Temple's inequality by Wick ordering in two dimensions

(a) A particle in two dimensions has H = −∇² + V with V = x⁴/10 + x²y²/10 + y⁴/5 − xy/10 + y² (ħ²/2m = 1). E₀ is its lowest energy. Enclose E₀ from the mean and variance of H in a Gaussian.
(b) As in (a), with V = x⁴/10 + x²y²/10 + y⁴/5 + x² − xy/10 + y².
(c) As in (a), with V = x⁴/10 + x²y²/10 + y⁴/5 + 4x² − xy/10 + y².

Bounds are rounded outwards (lower ones down, upper ones up), and energy variances are rounded up. Gaps and percentages come from the rounded numbers as printed.

(a) The ground state is unchanged by every reversal of coordinates that keeps V; let E₁ be the next such level. With V₀ = 4x²/9 + y²,
  V − V₀ = (1/10)(x² − y²/3 − 20/9)² + (17/90)(y² − 5/6)² + (1/6)(xy − 3/10)² + y²/6 − 16/25
V₀'s first such excited state is the one that grows as x² times its Gaussian, at 2/3 + 1 + 4/3 + 4/3 = 13/3, so E₁ ≥ 13/3 − 16/25 > 18/5 = ρ. If E₁ ≥ ρ, then (H − E₀)(H − ρ) ≥ 0, so a state of mean energy η < ρ and variance σ² gives Temple's bounds η − σ²/(ρ − η) ≤ E₀ ≤ η.

If a Gaussian φ² gives x the variance α, the Wick powers :x²: = x² − α, :x³: = x³ − 3αx and :x⁴: = x⁴ − 6αx² + 3α² are orthogonal, with ⟨(:xⁿ:)²⟩ = n!αⁿ. Mixed powers are their products. In them, the constant term of Hφ/φ is η and the rest gives σ².

Take φ = e^(−x²/2 − y²/2), with variances (1/2, 1/2). Then
  Hφ/φ = x⁴/10 + x²y²/10 + y⁴/5 − x² − xy/10 + 2
    = (1/10):x⁴: + (1/10):x²y²: + (1/5):y⁴: − (13/20):x²: − (1/10):xy: + (13/20):y²: + 7/4
  σ² = (1/10)²(3/2) + (1/10)²(1/4) + (1/5)²(3/2) + (13/20)²(1/2) + (1/10)²(1/4) + (13/20)²(1/2) ≤ 0.503
with 42% of that from :x²:. So η = 7/4 and E₀ ≥ 7/4 − 0.503/(18/5 − 7/4) = 5469/3700 > 1.478.

Take φ = e^(−3x²/8 − 5y²/8), with variances (2/3, 2/5). Then
  Hφ/φ = x⁴/10 + x²y²/10 + y⁴/5 − 9x²/16 − xy/10 − 9y²/16 + 2
    = (1/10):x⁴: + (1/10):x²y²: + (1/5):y⁴: − (49/400):x²: − (1/10):xy: − (19/1200):y²: + 207/125
  σ² = (1/10)²(128/27) + (1/10)²(64/225) + (1/5)²(384/625) + (49/400)²(8/9) + (1/10)²(4/15) + (19/1200)²(8/25) ≤ 0.091
with 52% of that from :x⁴:. So η = 207/125 and E₀ ≥ 207/125 − 0.091/(18/5 − 207/125) > 1.609.

So 1.609 ≤ E₀ ≤ 1.656, a gap of 2.9% of the zero-point energy (1.64). Numerically (uncertified) E₀ ≈ 1.6406. On the same scale the lower bounds 1.478 and 1.609 miss it by 9.9% and 1.9%, and the upper bounds 1.750 and 1.656 by 6.7% and 0.94%.

(b) With V₀ = 16x²/9 + 16y²/9,
  V − V₀ = (1/10)(x² + y²/2 − 149/36)² + (7/40)(y² − 167/126)² + (1/20)(x − y)² + y²/20 − 5728/2835
V₀'s first such excited state is the one that grows as x² times its Gaussian, at 4/3 + 4/3 + 8/3 + 8/3 = 8, so E₁ ≥ 8 − 5728/2835 > 59/10 = ρ.

Take φ = e^(−9x²/16 − 5y²/8), with variances (4/9, 2/5). Then
  Hφ/φ = x⁴/10 + x²y²/10 + y⁴/5 − 17x²/64 − xy/10 − 9y²/16 + 19/8
    = (1/10):x⁴: + (1/10):x²y²: + (1/5):y⁴: + (197/4800):x²: − (1/10):xy: − (137/3600):y²: + 119069/54000
  σ² = (1/10)²(2048/2187) + (1/10)²(256/2025) + (1/5)²(384/625) + (197/4800)²(32/81) + (1/10)²(8/45) + (137/3600)²(8/25) ≤ 0.0382
with 64% of that from :y⁴:. So η = 119069/54000 and E₀ ≥ 119069/54000 − 0.0382/(59/10 − 119069/54000) > 2.1946.

So 2.1946 ≤ E₀ ≤ 2.2050, a gap of 0.47% of the zero-point energy. Numerically (uncertified) E₀ ≈ 2.20123. On the same scale the lower bound misses it by 0.30%, and the upper by 0.17%.

(c) With V₀ = 4x² + 9y²/4,
  V − V₀ = (1/10)(x² − y²/2)² + (7/40)(y² − 25/7)² + (1/5)(xy − 1/4)² − 1257/560
V₀'s first such excited state is the one that grows as y² times its Gaussian, at 2 + 3/2 + 3 + 3 = 19/2, so E₁ ≥ 19/2 − 1257/560 > 36/5 = ρ.

Take φ = e^(−x² − 5y²/8), with variances (1/4, 2/5). Then
  Hφ/φ = x⁴/10 + x²y²/10 + y⁴/5 − xy/10 − 9y²/16 + 13/4
    = (1/10):x⁴: + (1/10):x²y²: + (1/5):y⁴: + (19/100):x²: − (1/10):xy: − (23/400):y²: + 12599/4000
  σ² = (1/10)²(3/32) + (1/10)²(1/25) + (1/5)²(384/625) + (19/100)²(1/8) + (1/10)²(1/10) + (23/400)²(8/25) ≤ 0.0325
with 76% of that from :y⁴:. So η = 12599/4000 and E₀ ≥ 12599/4000 − 0.0325/(36/5 − 12599/4000) > 3.1417.

So 3.1417 ≤ E₀ ≤ 3.1498, a gap of 0.26% of the zero-point energy. Numerically (uncertified) E₀ ≈ 3.14654. On the same scale the lower bound misses it by 0.15%, and the upper by 0.10%.